Binary alloy on the double hcp lattice, with V₁, V₁′, V₁″, V₃, ε_A and ε_B

The infinite double hcp lattice has sites (0,0,0), (0,0,2) of type A and (0,1,−1), (1,0,1) of type B, repeated with periods (1,1,0), (−1,2,0) and (0,0,4), with metric R² = x² + xy + y² + 2z². Each site has an occupation n = 0 or 1, and H = Σ V nᵢnⱼ, counting each pair once, with couplings labelled by symmetry class. A solute atom also costs ε_A on type A and ε_B on type B. A solute atom has n = 1, and a host atom n = 0.

class | R² | example | pairs per site
1 | 3 | (0,0,0) to (1,0,1), A–B | 3
1′ | 3 | (0,0,0) to (1,1,0), A–A | 3/2
1″ | 3 | (1,0,1) to (0,2,1), B–B | 3/2
3 | 8 | (0,0,0) to (0,0,2), A–A | 1/2

Bound the least energy per site E₀ at each concentration θ from 0 to 1, for (V₁, V₁′, V₁″, V₃, ε_A, ε_B) = (10, 9, −6, 5, 0, 2), (3, −1, 1, 1, 2, 0), (4, 4, 1, 2, 4, 0), (8, −3, 5, −5, 3, 0) and (4, 3, 1, −2, 2, 0).

With spatial averages θ = ⟨n⟩ and P = ⟨nᵢnⱼ⟩, the energy per site is E = 3V₁P₁ + (3/2)V₁′P₁′ + (3/2)V₁″P₁″ + (1/2)V₃P₃ + (1/2)ε_A θ_A + (1/2)ε_B θ_B. An inequality that holds in every state of a small cluster can be averaged over all the cluster's symmetry images. That makes it a linear constraint on these moments in any configuration, periodic or not. Below, a, b, c, … are the values on a cluster's sites, in order, and brackets give the classes of their pairs. Coexisting domains of two structures attain the chord between their points (θ, E). Kanamori's method proves a chord to be E₀ by writing E minus the chord as a sum of nonnegative terms. Overall θ = (θ_A + θ_B)/2.

For (10, 9, −6, 5, 0, 2), E = θ_B + 30P₁ + (27/2)P₁′ − 9P₁″ + (5/2)P₃. A search of periodic cells suggests these structures, with moments (θ_A, θ_B, P₁, P₁′, P₁″, P₃):
I: the pure host; (0, 0, 0, 0, 0, 0); θ = 0, E = 0
II: host atoms on type A and solute atoms on type B; (0, 1, 0, 0, 1, 0); θ = 1/2, E = −8
III: host atoms only where 4x + 3z ≡ 0, 2, 4, 6 mod 12 (12-site cell, space group P6₃22); (1/3, 1, 1/3, 0, 1, 0); θ = 2/3, E = 2
IV: host atoms only where 2x + 2y + z ≡ 0 mod 4 (8-site cell, space group Pnnm); (1/2, 1, 1/2, 1/6, 1, 0); θ = 3/4, E = 37/4
V: host atoms only where 4x + 3z ≡ 0, 10 mod 12 (12-site cell, space group P6₃22); (2/3, 1, 2/3, 1/3, 1, 1/3); θ = 5/6, E = 52/3
VI: the pure solute; (1, 1, 1, 1, 1, 1); θ = 1, E = 38

On the pair a (1,0,1), b (0,2,1) [types BB; in class 1″], L₁ = ⟨b(1−a)⟩ = θ_B − P₁″ ≥ 0.
Chord I–II is exact, as E + 16θ = 9L₁ + 8θ_A + 30P₁ + (27/2)P₁′ + (5/2)P₃ ≥ 0.
On (0,0,0), (1,0,1) [types AB; in class 1], L₂ = ⟨(1−a)(1−b)⟩ = 1 − θ_A − θ_B + P₁ ≥ 0.
Chord II–III is exact, as E − (60θ − 38) = L₁ + 30L₂ + (27/2)P₁′ + 8(1 − P₁″) + (5/2)P₃ ≥ 0.
On the equilateral triangle a (2,−1,0), b (0,0,0), c (1,1,0) [types AAA; all pairs in class 1′], the integer N = a+b+c has ⟨N⟩ = 3θ_A and ⟨N²⟩ = 3θ_A + 6P₁′, so (N−1)(N−2) ≥ 0 gives L₃ = 1 − 3θ_A + 3P₁′ ≥ 0.
Chord III–IV is exact, as E − (87θ − 56) = 30L₂ + (9/2)L₃ + (25/2)(1 − θ_B) + 9(1 − P₁″) + (5/2)P₃ ≥ 0.
On (0,0,0), (0,0,2) [types AA; in class 3], L₄ = ⟨(1−a)(1−b)⟩ = 1 − 2θ_A + P₃ ≥ 0.
Chord IV–V is exact, as E − (97θ − 127/2) = 30L₂ + (9/2)L₃ + (5/2)L₄ + (35/2)(1 − θ_B) + 9(1 − P₁″) ≥ 0.
On (0,0,0), (1,1,0) [types AA; in class 1′], L₅ = ⟨(1−a)(1−b)⟩ = 1 − 2θ_A + P₁′ ≥ 0.
Chord V–VI is exact, as E − (124θ − 86) = 30L₂ + (5/2)L₄ + (27/2)L₅ + 31(1 − θ_B) + 9(1 − P₁″) ≥ 0.

The formation energies E − 38θ are −27 (II), −70/3 (III), −77/4 (IV) and −43/3 (V). A linear program at fixed θ also bounds E₀, starting from the range that the one-site moments leave each term alone (Fréchet's inequalities). The table gives its bound at the θ of II, III, IV and V as larger clusters are admitted, and the worst gap there, relative to the 71/4 by which II beats a random arrangement with the same θ, which has E = 39/4.

θ | 1/2 | 2/3 | 3/4 | 5/6 | gap
each term alone (Fréchet) | −8 | 2 | 7 | 52/3 | 13%
plus L on ≤ 3 sites | −8 | 2 | 37/4 | 52/3 | 0

For (3, −1, 1, 1, 2, 0), E = θ_A + 9P₁ − (3/2)P₁′ + (3/2)P₁″ + (1/2)P₃. The candidates are:
I: θ = 0, E = 0
VII: solute atoms only where z ≡ 2 mod 4 (4-site cell, space group P-3m1); (1/2, 0, 0, 1/2, 0, 0); θ = 1/4, E = −1/4
VIII: solute atoms on type A and host atoms on type B; (1, 0, 0, 1, 0, 1); θ = 1/2, E = 0
IX: host atoms only where 2x + 2y + 3z ≡ 1, 3 mod 6 (12-site cell, space group Cmcm); (1, 1/3, 1/3, 1, 0, 1); θ = 2/3, E = 3
X: host atoms only where 2x + 2y + 3z ≡ 1 mod 6 (12-site cell, space group Cmcm); (1, 2/3, 2/3, 1, 1/3, 1); θ = 5/6, E = 13/2
VI: θ = 1, E = 21/2

On the sites of L₅, L₆ = ⟨b(1−a)⟩ = θ_A − P₁′ ≥ 0.
Chord I–VII is exact, as E + θ = (3/2)L₆ + (1/2)θ_B + 9P₁ + (3/2)P₁″ + (1/2)P₃ ≥ 0.
On (0,0,0), (1,0,1), (0,0,2) [types ABA; ab, bc in class 1; ac in 3], (a+b+c−1)(a+b+c−2) ≥ 0 gives L₇ = 1 − 2θ_A − θ_B + 2P₁ + P₃ ≥ 0.
Chord VII–VIII is exact, as E − (θ − 1/2) = (3/2)L₆ + (1/2)L₇ + 8P₁ + (3/2)P₁″ ≥ 0.
On (0,0,0), (0,−1,1), (1,0,1) [types ABB; ab, ac in 1; bc in 1″], (a+b+c−1)(a+b+c−2) ≥ 0 gives L₈ = 1 − θ_A − 2θ_B + 2P₁ + P₁″ ≥ 0.
Chord VIII–IX is exact, as E − (18θ − 9) = 8L₂ + (1/2)L₄ + (3/2)L₆ + (1/2)L₈ + P₁″ ≥ 0.
On (1,0,1), (2,1,1), (0,2,1) [types BBB; all pairs in class 1″], (a+b+c−1)(a+b+c−2) ≥ 0 gives L₉ = 1 − 3θ_B + 3P₁″ ≥ 0.
Chord IX–X is exact, as E − (21θ − 11) = 9L₂ + (1/2)L₄ + (1/2)L₆ + (1/2)L₉ + (1 − P₁′) ≥ 0.
On the sites of L₁, L₁₀ = ⟨(1−a)(1−b)⟩ = 1 − 2θ_B + P₁″ ≥ 0.
Chord X–VI is exact, as E − (24θ − 27/2) = 9L₂ + (1/2)L₄ + (3/2)L₁₀ + (1 − θ_A) + (3/2)(1 − P₁′) ≥ 0.
The formation energies E − (21/2)θ are −23/8 (VII), −21/4 (VIII), −4 (IX) and −9/4 (X).

For (4, 4, 1, 2, 4, 0), E = 2θ_A + 12P₁ + 6P₁′ + (3/2)P₁″ + P₃. The candidates are:
I: θ = 0, E = 0
XI: solute atoms only where 2x + 2y + 3z ≡ 1 mod 6 (12-site cell, space group Cmcm); (0, 1/3, 0, 0, 0, 0); θ = 1/6, E = 0
XII: solute atoms only where 2x + 2y + 3z ≡ 1, 3 mod 6 (12-site cell, space group Cmcm); (0, 2/3, 0, 0, 1/3, 0); θ = 1/3, E = 1/2
II: θ = 1/2, E = 3/2
III: θ = 2/3, E = 37/6
IV: θ = 3/4, E = 19/2
V: θ = 5/6, E = 79/6
VI: θ = 1, E = 45/2

Chord I–XI is exact, as E = 2θ_A + 12P₁ + 6P₁′ + (3/2)P₁″ + P₃ ≥ 0.
Chord XI–XII is exact, as E − (3θ − 1/2) = (1/2)L₉ + (1/2)θ_A + 12P₁ + 6P₁′ + P₃ ≥ 0.
Chord XII–II is exact, as E − (6θ − 3/2) = L₈ + (1/2)L₁₀ + 10P₁ + 6P₁′ + P₃ ≥ 0.
Chord II–III is exact, as E − (28θ − 25/2) = 10L₂ + L₇ + (3/2)L₁₀ + 6P₁′ ≥ 0.
Chord III–IV is exact, as E − (40θ − 41/2) = 12L₂ + 2L₃ + (3/2)L₁₀ + 5(1 − θ_B) + P₃ ≥ 0.
Chord IV–V is exact, as E − (44θ − 47/2) = 12L₂ + 2L₃ + L₄ + (3/2)L₁₀ + 7(1 − θ_B) ≥ 0.
Chord V–VI is exact, as E − (56θ − 67/2) = 12L₂ + L₄ + 6L₅ + (3/2)L₁₀ + 13(1 − θ_B) ≥ 0.
The formation energies E − (45/2)θ are −15/4 (XI), −7 (XII), −39/4 (II), −53/6 (III), −59/8 (IV) and −67/12 (V).

For (8, −3, 5, −5, 3, 0), E = (3/2)θ_A + 24P₁ − (9/2)P₁′ + (15/2)P₁″ − (5/2)P₃. The candidates are:
I: θ = 0, E = 0
VIII: θ = 1/2, E = −11/2
IX: θ = 2/3, E = 5/2
X: θ = 5/6, E = 13
VI: θ = 1, E = 26

On the sites of L₄, L₁₁ = ⟨b(1−a)⟩ = θ_A − P₃ ≥ 0.
Chord I–VIII is exact, as E + 11θ = (9/2)L₆ + (5/2)L₁₁ + (11/2)θ_B + 24P₁ + (15/2)P₁″ ≥ 0.
Chord VIII–IX is exact, as E − (48θ − 59/2) = 24L₂ + (3/2)L₆ + 3(1 − P₁′) + (15/2)P₁″ + (5/2)(1 − P₃) ≥ 0.
Chord IX–X is exact, as E − (63θ − 79/2) = 24L₂ + (5/2)L₉ + 6(1 − θ_A) + (9/2)(1 − P₁′) + (5/2)(1 − P₃) ≥ 0.
Chord X–VI is exact, as E − (78θ − 52) = 24L₂ + (15/2)L₁₀ + (27/2)(1 − θ_A) + (9/2)(1 − P₁′) + (5/2)(1 − P₃) ≥ 0.
The formation energies E − 26θ are −37/2 (VIII), −89/6 (IX) and −26/3 (X).

For (4, 3, 1, −2, 2, 0), E = θ_A + 12P₁ + (9/2)P₁′ + (3/2)P₁″ − P₃. The candidates are:
I: θ = 0, E = 0
XIII: solute atoms only at (0,0,0), (0,2,1), (0,0,2), (2,0,3), with periods (2,2,0), (−2,4,0), (0,0,4) (16-site cell, space group P6₃/mmc); (1/4, 1/4, 0, 0, 0, 1/4); θ = 1/4, E = 0
XIV: solute atoms only where 4x − y ≡ 0, 2, 7, 8, 10, 11, 13, 14, 19 mod 21 (28-site cell, space group P6₃/m); (1/7, 4/7, 0, 0, 2/7, 1/7); θ = 5/14, E = 3/7
II: θ = 1/2, E = 3/2
XV: host atoms only where 2x + 3z ≡ 0, 2 mod 6 (12-site cell, space group P6₃/mcm); (1/3, 1, 1/3, 0, 1, 1/3); θ = 2/3, E = 11/2
XVI: host atoms only where 2x + 3z ≡ 0 mod 6 (12-site cell, space group P6₃/mcm); (2/3, 1, 2/3, 1/3, 1, 2/3); θ = 5/6, E = 11
VI: θ = 1, E = 18

Chord I–XIII is exact, as E = L₁₁ + 12P₁ + (9/2)P₁′ + (3/2)P₁″ ≥ 0.
On the regular tetrahedron a (2,−1,0), b (0,0,0), c (1,1,0), d (1,0,1) [types AAAB; ad, bd, cd in 1; ab, ac, bc in 1′], N = a+b+c+d has ⟨N⟩ = 3θ_A + θ_B and ⟨N²⟩ = 3θ_A + θ_B + 6P₁ + 6P₁′, so (N−1)(N−2) ≥ 0 gives L₁₂ = 1 − 3θ_A − θ_B + 3P₁ + 3P₁′ ≥ 0.
On the regular tetrahedron a (0,0,0), b (0,−1,1), c (1,0,1), d (−1,1,1) [types ABBB; ab, ac, ad in 1; bc, bd, cd in 1″], N = a+b+c+d has ⟨N⟩ = θ_A + 3θ_B and ⟨N²⟩ = θ_A + 3θ_B + 6P₁ + 6P₁″, so (N−1)(N−2) ≥ 0 gives L₁₃ = 1 − θ_A − 3θ_B + 3P₁ + 3P₁″ ≥ 0.
Chord XIII–XIV is exact, as E − (4θ − 1) = L₁₁ + (1/2)L₁₂ + (1/2)L₁₃ + 9P₁ + 3P₁′ ≥ 0.
Chord XIV–II is exact, as E − ((15/2)θ − 9/4) = (3/2)L₈ + L₁₁ + (3/4)L₁₂ + (27/4)P₁ + (9/4)P₁′ ≥ 0.
Chord II–XV is exact, as E − (24θ − 21/2) = (15/2)L₂ + (3/2)L₁₀ + L₁₁ + (3/2)L₁₂ ≥ 0.
Chord XV–XVI is exact, as E − (33θ − 33/2) = 12L₂ + (3/2)L₃ + (3/2)L₁₀ + L₁₁ + (3/2)(1 − θ_B) ≥ 0.
Chord XVI–VI is exact, as E − (42θ − 24) = 12L₂ + (9/2)L₅ + (3/2)L₁₀ + L₁₁ + 6(1 − θ_B) ≥ 0.
The formation energies E − 18θ are −9/2 (XIII), −6 (XIV), −15/2 (II), −13/2 (XV) and −4 (XVI). At θ = 1/2 the linear program's bound, with Fréchet's inequalities always kept, drops from 3/2 to 1 without L₁₂. No other single L matters there.

The searches whose results were kept took 1 s.